A ladder of bounds on the lowest ¹A₁, ³B₂ and ¹B₂ levels of two electrons on charges 3/2, 1 and 3/2 (isosceles triangle with apex angle 120°, R = 1.25 bohr)

Two electrons move in the continuum around fixed point charges: X(1) and X(3) are each a distance R from X(2), at an angle of 120°, where R = 1.25. In atomic units Ĥ = h₁ + h₂ + 1/r₁₂, with h = −∇²/2 − (3/2)/r_X(1) − 1/r_X(2) − (3/2)/r_X(3). Energies omit the Coulomb energy among the centres, 2·(3/2)/1.25 + (9/4)/2.165 ≈ 3.439. The point group is C2v, with X(1) at (0, 1.08, −0.16), X(2) at (0, 0, 0.47) and X(3) at (0, −1.08, −0.16). In each of the sectors ¹A₁ (totally symmetric), ³B₂ (transforming like y) and ¹B₂, the levels are E₀ ≤ E₁ ≤ …, with each multiplet counted once. Enclose E₀.

Bounds are rounded outwards (lower ones and ρ down, upper ones up). Percentage gaps come from the printed numbers.

The simplest bound unites the centres. With the hydrogen-like g_A = −∇²/2 − 4/r_A, h = (3/8)g_X(1) + (1/4)g_X(2) + (3/8)g_X(3), so dropping the repulsion and filling each g's shells gives at least −16 for singlets (1s²) and −10 for triplets (1s 2s). The states of h below −0.407 are counted by the eigenvalues above 1 of its Birman–Schwinger kernel. Expanding that in 1518 Sturmians, with a bound on the rest, shows that eigenvalue number 30 is at most 0.967, so there are only 29: 12×a₁ + 7×b₂ + 7×b₁ + 3×a₂. Gaussian orbitals |i⟩ approximate those, and 5×a₁ + 3×b₂ + a₂ + 2×b₁ more allow for correlation. Bounds on their residuals prove h ≥ Σ eᵢ|i⟩⟨i| − 0.407(1 − P), where P projects on all 40. These are the main ones used below, with their radius about the centre of charge, their mean inverse distance from each kind of centre (which shows where they sit) and their e:

orbital | √⟨r²⟩ | ⟨1/r_X(1)⟩ | ⟨1/r_X(2)⟩ | e
1a₁ | 1.15 | 0.99 | 1.19 | −2.9770
1b₂ | 1.47 | 1.12 | 0.75 | −2.3025
2a₁ | 1.76 | 0.66 | 0.92 | −1.5696
3a₁ | 2.5 | 0.55 | 0.63 | −1.2024
2b₂ | 2.9 | 0.45 | 0.44 | −0.9252
3b₂ | 3.3 | 0.42 | 0.38 | −0.8927

¹A₁ has 17·18/2 (a₁⊗a₁) + 10·11/2 (b₂⊗b₂) + 9·10/2 (b₁⊗b₁) + 4·5/2 (a₂⊗a₂) = 263 configurations. ³B₂ has 17·10 (a₁⊗b₂) + 9·4 (b₁⊗a₂) = 206 configurations. ¹B₂ has 17·10 (a₁⊗b₂) + 9·4 (b₁⊗a₂) = 206 configurations. Without repulsion a configuration has its bare energy, the sum of its e. A state with an electron outside P is only known to lie above −2.9770 − 0.407 = −3.3840, a ceiling on every bound from these orbitals. Bazley's projection restores part of the repulsion: by Cauchy–Schwarz, 1/r₁₂ is at least the operator that is (Q r₁₂ Q)⁻¹ on a set Q of configurations and 0 elsewhere, so that replacement lowers every level.

Alone in Q, a configuration is lifted by 1/⟨r₁₂⟩, which is less than its true ⟨1/r₁₂⟩, while the others stay at their bare energies. The lowest few are:

sector | configuration | bare | ⟨r₁₂⟩ | bare + 1/⟨r₁₂⟩ | ⟨1/r₁₂⟩
¹A₁ | (1a₁)² | −2.9770 − 2.9770 = −5.9540 | 1.475 | −5.28 | 0.889
¹A₁ | (1b₂)² | −2.3025 − 2.3025 = −4.6050 | 1.853 | −4.07 | 0.795
¹A₁ | 1a₁ 2a₁ | −2.9770 − 1.5696 = −4.5466 | 1.764 | −3.98 | 0.773
¹A₁ | 1a₁ 3a₁ | −2.9770 − 1.2024 = −4.1794 | 2.423 | −3.77 | 0.602
³B₂ | 1a₁ 1b₂ | −2.9770 − 2.3025 = −5.2795 | 2.096 | −4.80 | 0.541
³B₂ | 1a₁ 2b₂ | −2.9770 − 0.9252 = −3.9022 | 2.892 | −3.56 | 0.412
³B₂ | 1b₂ 2a₁ | −2.3025 − 1.5696 = −3.8721 | 2.221 | −3.42 | 0.529
³B₂ | 1a₁ 3b₂ | −2.9770 − 0.8927 = −3.8697 | 3.317 | −3.57 | 0.360
¹B₂ | 1a₁ 1b₂ | −2.9770 − 2.3025 = −5.2795 | 1.310 | −4.52 | 1.02
¹B₂ | 1a₁ 2b₂ | −2.9770 − 0.9252 = −3.9022 | 2.869 | −3.55 | 0.447
¹B₂ | 1b₂ 2a₁ | −2.3025 − 1.5696 = −3.8721 | 2.016 | −3.38 | 0.660
¹B₂ | 1a₁ 3b₂ | −2.9770 − 0.8927 = −3.8697 | 3.296 | −3.57 | 0.403

With Q made of all configurations of the lowest orbitals (29 s in all), each sector's first two levels are bounded as follows:

orbitals | size of Q in ¹A₁ | E₀ ≥ | E₁ ≥ | size of Q in ³B₂ | E₀ ≥ | E₁ ≥ | size of Q in ¹B₂ | E₀ ≥ | E₁ ≥
1 | 1 | −5.2761 | −4.6050 | 0 | −5.2795 | −3.9022 | 0 | −5.2795 | −3.9022
2 | 2 | −5.2545 | −4.5466 | 1 | −4.8025 | −3.9022 | 1 | −4.5159 | −3.9022
3 | 4 | −5.2473 | −4.1794 | 2 | −4.7995 | −3.9022 | 2 | −4.5121 | −3.9022
4 | 5 | −5.2443 | −4.1794 | 2 | −4.7995 | −3.9022 | 2 | −4.5121 | −3.9022
6 | 12 | −5.2281 | −4.0428 | 4 | −4.7855 | −3.9022 | 4 | −4.4994 | −3.9022
9 | 18 | −5.2261 | −4.0333 | 13 | −4.7809 | −3.5805 | 13 | −4.4817 | −3.5705
13 | 34 | −5.2234 | −4.0286 | 21 | −4.7807 | −3.5801 | 21 | −4.4813 | −3.5703
29 | 140 | −5.2179 | −4.0217 | 105 | −4.7769 | −3.5736 | 105 | −4.4726 | −3.5637
34 | 187 | −5.2009 | −4.0100 | 144 | −4.7699 | −3.5702 | 144 | −4.4554 | −3.5600
40 | 263 | −5.1865 | −3.9867 | 206 | −4.7617 | −3.5631 | 206 | −4.4184 | −3.5510

For a normalized ψ of K symmetrized correlated Gaussians, λ = ⟨Ĥ⟩ is an upper bound and r = (Ĥ − λ)ψ is the residual. If λ < ρ ≤ E₁, then (Ĥ − E₀)(Ĥ − ρ) ≥ 0, which gives Temple's E₀ ≥ λ − ‖r‖²/(ρ − λ). Even with half its kinetic energy, h is certified to stay above −4.1. So with T the electrons' kinetic energy and any s > 0, Ĥ + c ≥ (T + s)/2 for c = 8.2 + s/2. Dividing the product by Ĥ + c discounts the residual's short wavelengths, and gives the weighted bound E₀ ≥ λ − μ(ρ + c)/(ρ − λ) for a certified μ ≥ 2⟨r|(T + s)⁻¹|r⟩. Both norms are rounded up far enough to cover the rounding of λ.

¹A₁ has ρ = −3.987, s = 2 and c = 9.2:

K | λ | ‖r‖² | μ | Temple's bound | weighted bound | seconds
4 | −5.121 | 2.08 | 0.0774 | −6.96 | −5.477 | 0.2
8 | −5.148 | 1.19 | 0.0254 | −6.18 | −5.263 | 0.5
16 | −5.1581 | 0.767 | 0.00529 | −5.814 | −5.1817 | 1.1
32 | −5.16008 | 0.354 | 0.000862 | −5.462 | −5.16392 | 3.0
64 | −5.160391 | 0.156 | 9.33×10⁻⁵ | −5.294 | −5.160806 | 8.4
128 | −5.1604226 | 0.0669 | 1.02×10⁻⁵ | −5.2175 | −5.1604680 | 24
256 | −5.16042573 | 0.0253 | 1.31×10⁻⁶ | −5.1820 | −5.16043155 | 87

In the last row ρ − λ = 1.17342573, so the weighted bound subtracts 1.31×10⁻⁶·5.213/1.17342573 ≤ 0.00000582.

³B₂ has ρ = −3.564, s = 2 and c = 9.2:

K | λ | ‖r‖² | μ | Temple's bound | weighted bound | seconds
4 | −4.728 | 2.30 | 0.0524 | −6.71 | −4.982 | 0.3
8 | −4.7465 | 1.41 | 0.0190 | −5.94 | −4.8371 | 0.7
16 | −4.7535 | 0.663 | 0.00381 | −5.311 | −4.7716 | 1.4
32 | −4.75494 | 0.330 | 0.000538 | −5.033 | −4.75749 | 3.0
64 | −4.755141 | 0.141 | 4.93×10⁻⁵ | −4.874 | −4.755375 | 8.2
128 | −4.7551581 | 0.0533 | 5.66×10⁻⁶ | −4.8000 | −4.7551849 | 24
256 | −4.75515994 | 0.0269 | 1.07×10⁻⁶ | −4.7778 | −4.75516501 | 86

In the last row ρ − λ = 1.19115994, so the weighted bound subtracts 1.07×10⁻⁶·5.636/1.19115994 ≤ 0.00000507.

¹B₂ has ρ = −3.551, s = 2 and c = 9.2:

K | λ | ‖r‖² | μ | Temple's bound | weighted bound | seconds
4 | −4.330 | 2.21 | 0.0804 | −7.17 | −4.914 | 0.3
8 | −4.356 | 1.81 | 0.0361 | −6.61 | −4.610 | 0.5
16 | −4.3699 | 0.792 | 0.00700 | −5.338 | −4.4182 | 1.2
32 | −4.37276 | 0.446 | 0.00113 | −4.916 | −4.38053 | 2.6
64 | −4.373197 | 0.159 | 0.000137 | −4.567 | −4.374139 | 7.3
128 | −4.3732437 | 0.0615 | 1.40×10⁻⁵ | −4.4481 | −4.3733399 | 23
256 | −4.3732481 | 0.0270 | 2.05×10⁻⁶ | −4.4061 | −4.3732622 | 86

In the last row ρ − λ = 0.8222481, so the weighted bound subtracts 2.05×10⁻⁶·5.649/0.8222481 ≤ 0.0000141.

Here are the lower bounds together. In brackets is each one's gap to the best upper bound, relative to the ionization energy (the ion's ground energy, from a separate trial function, less this level's upper bound: −2.976 + 5.160 = 2.184 for ¹A₁, −2.976 + 4.755 = 1.779 for ³B₂, −2.976 + 4.373 = 1.397 for ¹B₂).

method | ¹A₁ | ³B₂ | ¹B₂
united centres | −16 (496%) | −10 (295%) | −16 (832%)
bare | −5.9540 (36%) | −5.2795 (29%) | −5.2795 (65%)
Bazley, one configuration | −5.2761 (5.3%) | −4.8025 (2.7%) | −4.5159 (10%)
Bazley, 40 orbitals | −5.1865 (1.2%) | −4.7617 (0.37%) | −4.4184 (3.2%)
Temple | −5.1820 (0.99%) | −4.7778 (1.3%) | −4.4061 (2.4%)
weighted | −5.16043155 (0.00027%) | −4.75516501 (0.00028%) | −4.3732622 (0.0010%)
E₀ ∈ | [−5.16043155, −5.16042573] | [−4.75516501, −4.75515994] | [−4.3732622, −4.3732481]

³B₂ − ¹A₁ is in [0.40526072, 0.40527161], and the first row whose bound on ³B₂ proves that order is "Bazley, one configuration". ¹B₂ − ¹A₁ is in [0.78716353, 0.78718345], and the first row whose bound on ¹B₂ proves that order is "Bazley, one configuration". Adding at least 3.439 for the centres puts ¹A₁ above −1.722, at least 0.528 above separated centres with one 1s electron on a charge 3/2 and one 1s electron on another charge 3/2 (−9/8 − 9/8 = −2.25). Adding at least 3.439 for the centres puts ³B₂ above −1.317, at least 0.933 above separated centres with one 1s electron on a charge 3/2 and one 1s electron on another charge 3/2. The lowest triplet is ³B₂, as the same methods give ³A₁ ≥ −4.0260, ³B₁ ≥ −3.9071 and ³A₂ ≥ −3.5115. The last trial functions have these means, which are not bounds (Σ runs over the electrons, and equivalent centres are averaged):

state | kinetic energy | r₁₂ | 1/r₁₂ | Σ1/r_X(1) | Σ1/r_X(2)
¹A₁ | 2.205 | 1.77 | 0.706 | 1.966 | 2.173
³B₂ | 2.864 | 2.23 | 0.504 | 2.094 | 1.841
¹B₂ | 2.496 | 1.62 | 0.799 | 1.913 | 1.930